Ground-state bootstrap of a double well coupled to two harmonic modes

On the whole of ℝ³, with ħ = 1, H = ½(p_x² + p_y² + p_z²) + V and
  V = 0.5(x² − 1)² + y² + 3x²y² + (z − x/2)².
Bound the ground energy E₀ on both sides.

Bounds, including derived ones, are rounded outwards (lower ones down, upper ones up). Widths and growth factors come from the printed numbers, and keep two significant digits.

Expanded, V = 0.5x⁴ + 3x²y² − 0.75x² − xz + y² + z² + 0.5. The ground state is invariant under y → −y and (x, z) → (−x, −z). The partial derivatives of V are
  V_x = 2x³ + 6xy² − 1.5x − z
  V_y = 6x²y + 2y
  V_z = −x + 2z
Stationarity, ⟨[H, O]⟩ = 0, gives
  O = xp_x: ⟨p_x²⟩ = 2⟨x⁴⟩ + 6⟨x²y²⟩ − 1.5⟨x²⟩ − ⟨xz⟩
  O = yp_y: ⟨p_y²⟩ = 6⟨x²y²⟩ + 2⟨y²⟩
  O = zp_z: ⟨p_z²⟩ = −⟨xz⟩ + 2⟨z²⟩
  O = xp_z − zp_x: −2⟨x³z⟩ − 6⟨xy²z⟩ − ⟨x²⟩ + 3.5⟨xz⟩ + ⟨z²⟩ = 0
So E₀ = ⟨ε⟩, with ε = 1.5x⁴ + 9x²y² − 1.5x² − 2xz + 2y² + 2z² + 0.5.

Every state has ⟨O†O⟩ ≥ 0, and the ground state also has ⟨O†[H, O]⟩ ≥ 0, as O cannot lower its energy. For O = ∂_x + W, with a polynomial W, these are ⟨P⟩ ≥ 0 and ⟨N⟩ ≥ 0, where
  P = xV_x + W² − W_x, N = ½V_xx − 2WV_x + 0.5|∇W|², and likewise in the other variables.

From below:
  O = ∂_x + 0.7x − 0.5z: P₁ = 2x⁴ + 6x²y² − 1.01x² − 1.7xz + 0.25z² − 0.7
  O = ∂_y + 1.4y: P₂ = 6x²y² + 3.96y² − 1.4
  O = ∂_z − 0.5x + 1.3z: P₃ = 0.25x² − 2.3xz + 3.69z² − 1.3
  ε − 0.5P₁ − 0.5P₂ − 0.5P₃ = 0.5x⁴ + 3x²y² − 1.12x² + 0.02y² + 0.03z² + 2.2
This equals 1.55 + 0.03z² + 0.02y² + 3x²y² + vᵀGv, where the positive pivots of G's Gaussian elimination show that it is a sum of squares:
  v = (x², 1), G = [0.5, −0.56; −0.56, 0.65], pivots ≈ 0.50, 0.023
Hence E₀ ≥ 1.55.

From above:
  O = ∂_x + 0.631x − 0.24z − 0.1x³ + 4.08xy²: P₄ = 0.01x⁶ − 0.816x⁴y² + 16.6464x²y⁴ + 1.8738x⁴ + 0.048x³z + 11.14896x²y² − 1.9584xy²z − 0.801839x² − 1.30288xz − 4.08y² + 0.0576z² − 0.631
  O = ∂_x + 2.05x − 0.226z + 0.19x³ + 0.444xy²: N₅ = −0.76x⁶ − 4.056x⁴y² − 5.328x²y⁴ − 7.46755x⁴ + 1.284x³z − 22.620648x²y² + 3.6xy²z + 0.098568y⁴ + 10.3185x² + 3.422xz + 3.9102y² − 0.452z² + 1.376788
  O = ∂_y + 0.692y + 2.07x²y: P₆ = 4.2849x⁴y² + 8.86488x²y² − 2.07x² + 2.478864y² − 0.692
  O = ∂_y + 2.29y + 0.356x²y + 0.116y³: N₇ = −4.272x⁴y² − 1.392x²y⁴ + 0.063368x⁴ − 28.52664x²y² − 0.403448y⁴ + 3.81524x² − 8.36308y² + 3.62205
  O = ∂_z − 0.794x + 1.4z + 0.102x³ + 0.362xy²: P₈ = 0.010404x⁶ + 0.073848x⁴y² + 0.131044x²y⁴ − 0.161976x⁴ + 0.2856x³z − 0.574856x²y² + 1.0136xy²z + 0.630436x² − 3.2232xz + 3.96z² − 1.4
  O = ∂_z − 0.134x + 1.4z − 0.019x³ − 0.046xy²: N₉ = −0.0363755x⁴ + 0.076x³z − 0.085146x²y² + 0.184xy²z + 0.001058y⁴ − 0.260362x² + 3.336xz + 0.006164y² − 5.6z² + 1.988978
  −ε − 0.025P₄ − 0.2N₅ − 0.73P₆ − 0.45N₇ − 0.01P₈ − 0.43N₉ = 0.15164596x⁶ − 0.37471548x⁴y² + 1.27452956x²y⁴ − 0.064589375x⁴ − 0.293536x³z + 1.65339254x²y² − 0.760296xy²z + 0.16138306y⁴ − 0.643760725x² − 0.054076xz − 0.72887524y² + 0.45736z² − 2.72560564
This equals −3.6 + Σ vᵀGv:
  v = (y², x², 1), G = [0.16138306, 0.22169627, −0.36443762; 0.22169627, 0.309410625, −0.5078803625; −0.36443762, −0.5078803625, 0.87439436], pivots ≈ 0.16, 0.0049, 0.041
  v = (xy², x³, z, x), G = [1.27452956, −0.18735774, −0.380148, 0.605; −0.18735774, 0.15164596, −0.146768, −0.187; −0.380148, −0.146768, 0.45736, −0.027038; 0.605, −0.187, −0.027038, 0.372], pivots ≈ 1.3, 0.12, 0.013, 0.0039
Hence E₀ ≤ 3.6.

Give weight 1 to x and y and weight 2 to z and each momentum. Both conditions, for all O up to a total weight, and stationarity, for products of two such O, form a semidefinite program in the moments. Its least and greatest ⟨H⟩ bound E₀, and its duals are checked exactly. The width between the bounds is relative to the zero-point energy, E₀ − min V ≈ 2.41.

constraints | free moments | lower | upper | width | seconds
⟨V⟩ with position moments only | 7 | 0 | none | — | 0.08
weight 2, without ⟨O†[H, O]⟩ ≥ 0 | 7 | 1.59 | none | — | 0.1
weight 2 (10 operators) | 7 | 1.59 | 3.47 | 0.78 | 0.2
weight 3 (22 operators) | 21 | 2.394 | 2.52 | 0.052 | 0.3
weight 4 (49 operators) | 39 | 2.406244 | 2.40706 | 3.4×10⁻⁴ | 0.8
weight 5 (91 operators) | 84 | 2.40627997 | 2.4062815 | 6.3×10⁻⁷ | 5
weight 6 (168 operators) | 134 | 2.40628037 | 2.40628039 | 8.3×10⁻⁹ | 31

Trial states give E₀ ≤ 2.488 (Hartree product) and E₀ ≤ 2.40628038 (24 oscillator states a variable). The bootstrap's upper bound passes the first at weight 4.

With constraints left out at weight 4, each bound's distance from the opposite end of the best interval, [2.40628037, 2.40628038], grows by the factor in brackets:

restriction | lower | upper
no product of two momenta | 2.40553 (×21) | 2.4092 (×3.7)
no O above weight 2 mixes three variables | 2.406207 (×2.0) | 2.4078 (×1.9)
⟨O†O⟩ only without momenta | 2.07 (×9200) | 2.57 (×210)
no O of weight 4 acts on x | 2.4021 (×110) | 2.469 (×80)
no O of weight 4 acts on z | 2.40605 (×6.3) | 2.4107 (×5.7)

The same constraints bound other means. The further columns are uncertified.

mean of | certified at weight 4 | a loose optimum at weight 2, without ⟨O†[H, O]⟩ ≥ 0 | Hartree product state
x² | [0.4150, 0.4169] | 1.091 | 0.36
y² | [0.25309, 0.25382] | 0.35 | 0.24
z² | [0.39824, 0.39858] | 0.54 | 0.35
x²y² | [0.08489, 0.08533] | 0 within 10⁻⁴ | 0.089
y²z² | [0.09881, 0.09902] | not fixed | 0.086
xz | [0.11451, 0.11527] | 0.42 | 0 within 10⁻⁴
x⁴ | [0.4593, 0.4614] | 1.191 | 0.36
p_x² | [0.69238, 0.69300] | 0.33 | 0.70

The loose optimum has ⟨x⁴⟩/⟨x²⟩² = 1.00, as if |x| took a single value, while the true ratio is in [2.642, 2.680]. The variance of x is at least 0.415, so the dipole sum rule makes its polarizability at least 4 × 0.415² ≥ 0.688. The harmonic approximation min V + ½Σω, with min V ≈ 0 and ω ≈ 1.28, 2.20, 2.83, gives 3.155, which is provably too high.